Local energies for hard-core bosons on a graph of seven sites and nine bonds

The bonds ⟨ij⟩ are 1–2, 2–3, 2–4, 2–5, 2–6, 2–7, 4–7, 5–7, 6–7. N bosons, at most one to a site, have H = Σ [V nᵢnⱼ − t(bᵢ†bⱼ + bⱼ†bᵢ)]. Enclose the lowest eigenvalue E₀ for
  (a) N = 4; t = 1; V = 3
  (b) N = 4; t = 3; V = −2

Bounds are rounded outwards (lower ones down, upper ones up). Percentages come from the rounded numbers as printed.

(a) No off-diagonal element is positive, so by Perron–Frobenius some ground state is nonnegative and has every symmetry. Up to the site permutations (4 5 6), (1 3) and (4 5), the amplitudes (with their weights) are ψ₁ on 1111000 (3), ψ₂ on 1110001 (1), ψ₃ on 1101100 (6), ψ₄ on 1101001 (6), ψ₅ on 1011100 (3), ψ₆ on 1011001 (3), ψ₇ on 1001110 (2), ψ₈ on 1001101 (6), ψ₉ on 0101110 (1), ψ₁₀ on 0101101 (3), ψ₁₁ on 0001111 (1). The weight w counts the configurations that share an amplitude. H is symmetric for the squared norm Σ wψ², and ⟨H⟩ = Σ wψ(Hψ)/Σ wψ². On the amplitudes, H acts as
  (Hψ)₁ = 9ψ₁ − ψ₂ − 2ψ₅ − ψ₆
  (Hψ)₂ = −3ψ₁ + 9ψ₂ − 3ψ₆
  (Hψ)₃ = 9ψ₃ − 2ψ₄ − ψ₅ − ψ₇ − ψ₈
  (Hψ)₄ = −2ψ₃ + 12ψ₄ − ψ₆ − 2ψ₈
  (Hψ)₅ = −2ψ₁ − 2ψ₃ − 2ψ₆
  (Hψ)₆ = −ψ₁ − ψ₂ − 2ψ₄ − 2ψ₅ + 3ψ₆
  (Hψ)₇ = −3ψ₃ − 3ψ₈ − ψ₉
  (Hψ)₈ = −ψ₃ − 2ψ₄ − ψ₇ + 6ψ₈ − ψ₁₀
  (Hψ)₉ = −2ψ₇ + 9ψ₉ − 3ψ₁₀ − ψ₁₁
  (Hψ)₁₀ = −2ψ₈ − ψ₉ + 15ψ₁₀ − ψ₁₁
  (Hψ)₁₁ = −ψ₉ − 3ψ₁₀ + 9ψ₁₁
The row sums are 5, 3, 4, 7, −6, −3, −7, 1, 3, 11, 5, so E₀ ≥ −7 (Gershgorin).

For any positive ψ, the lowest level is a weighted average of the entry-by-entry ratios Hψ/ψ, as the overlap of ψ with that nonnegative ground state shows. So the least ratio is a lower bound (Barta), while ⟨H⟩ is an upper bound. ψ = (2, 2, 1, 1, 5, 3, 3, 1, 1, 1, 1) gives Hψ = (3, 3, −2, 5, −12, −7, −7, −1, −1, 11, 5), with ratios of about 1.5, 1.5, −2, 5, −2.4, −2.33, −2.33, −1, −1, 11, 5. The least gives E₀ ≥ −12/5 = −2.4, and ⟨H⟩ = (18 + 6 − 12 + 30 − 180 − 63 − 42 − 6 − 1 + 33 + 5)/(12 + 4 + 6 + 6 + 75 + 27 + 18 + 6 + 1 + 3 + 1) = −4/3 ≤ −1.3333.

ψ = (3, 3, 2, 1, 11, 6, 7, 2, 2, 1, 1) gives Hψ = (−4, 0, −4, −2, −22, −12, −14, 0, 0, 8, 4), with ratios of about −1.33, 0, −2, −2, −2, −2, −2, 0, 0, 8, 4. The least gives E₀ ≥ −2, and ⟨H⟩ = (−36 − 48 − 12 − 726 − 216 − 196 + 24 + 4)/(27 + 9 + 24 + 6 + 363 + 108 + 98 + 24 + 4 + 3 + 1) = −1206/667 ≤ −1.8080.

Hence −2 ≤ E₀ ≤ −1.8080, a gap of 11% of the trial energy's depth below the best unsymmetrized configuration (at 0). Numerically (uncertified) E₀ ≈ −1.8896, so the lower bound has 58% of the slack.

(b) Now
  (Hψ)₁ = −6ψ₁ − 3ψ₂ − 6ψ₅ − 3ψ₆
  (Hψ)₂ = −9ψ₁ − 6ψ₂ − 9ψ₆
  (Hψ)₃ = −6ψ₃ − 6ψ₄ − 3ψ₅ − 3ψ₇ − 3ψ₈
  (Hψ)₄ = −6ψ₃ − 8ψ₄ − 3ψ₆ − 6ψ₈
  (Hψ)₅ = −6ψ₁ − 6ψ₃ − 6ψ₆
  (Hψ)₆ = −3ψ₁ − 3ψ₂ − 6ψ₄ − 6ψ₅ − 2ψ₆
  (Hψ)₇ = −9ψ₃ − 9ψ₈ − 3ψ₉
  (Hψ)₈ = −3ψ₃ − 6ψ₄ − 3ψ₇ − 4ψ₈ − 3ψ₁₀
  (Hψ)₉ = −6ψ₇ − 6ψ₉ − 9ψ₁₀ − 3ψ₁₁
  (Hψ)₁₀ = −6ψ₈ − 3ψ₉ − 10ψ₁₀ − 3ψ₁₁
  (Hψ)₁₁ = −3ψ₉ − 9ψ₁₀ − 6ψ₁₁
The row sums are −18, −24, −21, −23, −18, −20, −21, −19, −24, −22, −18, so E₀ ≥ −24.

ψ = (4, 6, 5, 6, 4, 5, 5, 5, 6, 5, 4) gives Hψ = (−81, −117, −108, −123, −84, −100, −108, −101, −123, −110, −87), with ratios −20.25, −19.5, −21.6, −20.5, −21, −20, −21.6, −20.2, −20.5, −22, −21.75. The least gives E₀ ≥ −22, and ⟨H⟩ = (−972 − 702 − 3240 − 4428 − 1008 − 1500 − 1080 − 3030 − 738 − 1650 − 348)/(48 + 36 + 150 + 216 + 48 + 75 + 50 + 150 + 36 + 75 + 16) = −1558/75 ≤ −20.7733.

ψ = (9, 12, 13, 14, 10, 11, 13, 12, 16, 14, 12) gives Hψ = (−183, −252, −267, −295, −198, −229, −273, −252, −336, −296, −246), with ratios of about −20.33, −21, −20.54, −21.07, −19.8, −20.82, −21, −21, −21, −21.14, −20.5. The least gives E₀ ≥ −148/7 ≥ −21.1429, and ⟨H⟩ = (−4941 − 3024 − 20826 − 24780 − 5940 − 7557 − 7098 − 18144 − 5376 − 12432 − 2952)/(243 + 144 + 1014 + 1176 + 300 + 363 + 338 + 864 + 256 + 588 + 144) = −3769/181 ≤ −20.8232.

Hence −21.1429 ≤ E₀ ≤ −20.8232, a gap of 3.0% of the trial energy's depth below the best unsymmetrized configuration (at −10). Numerically E₀ ≈ −20.8367, so the lower bound has 96% of the slack.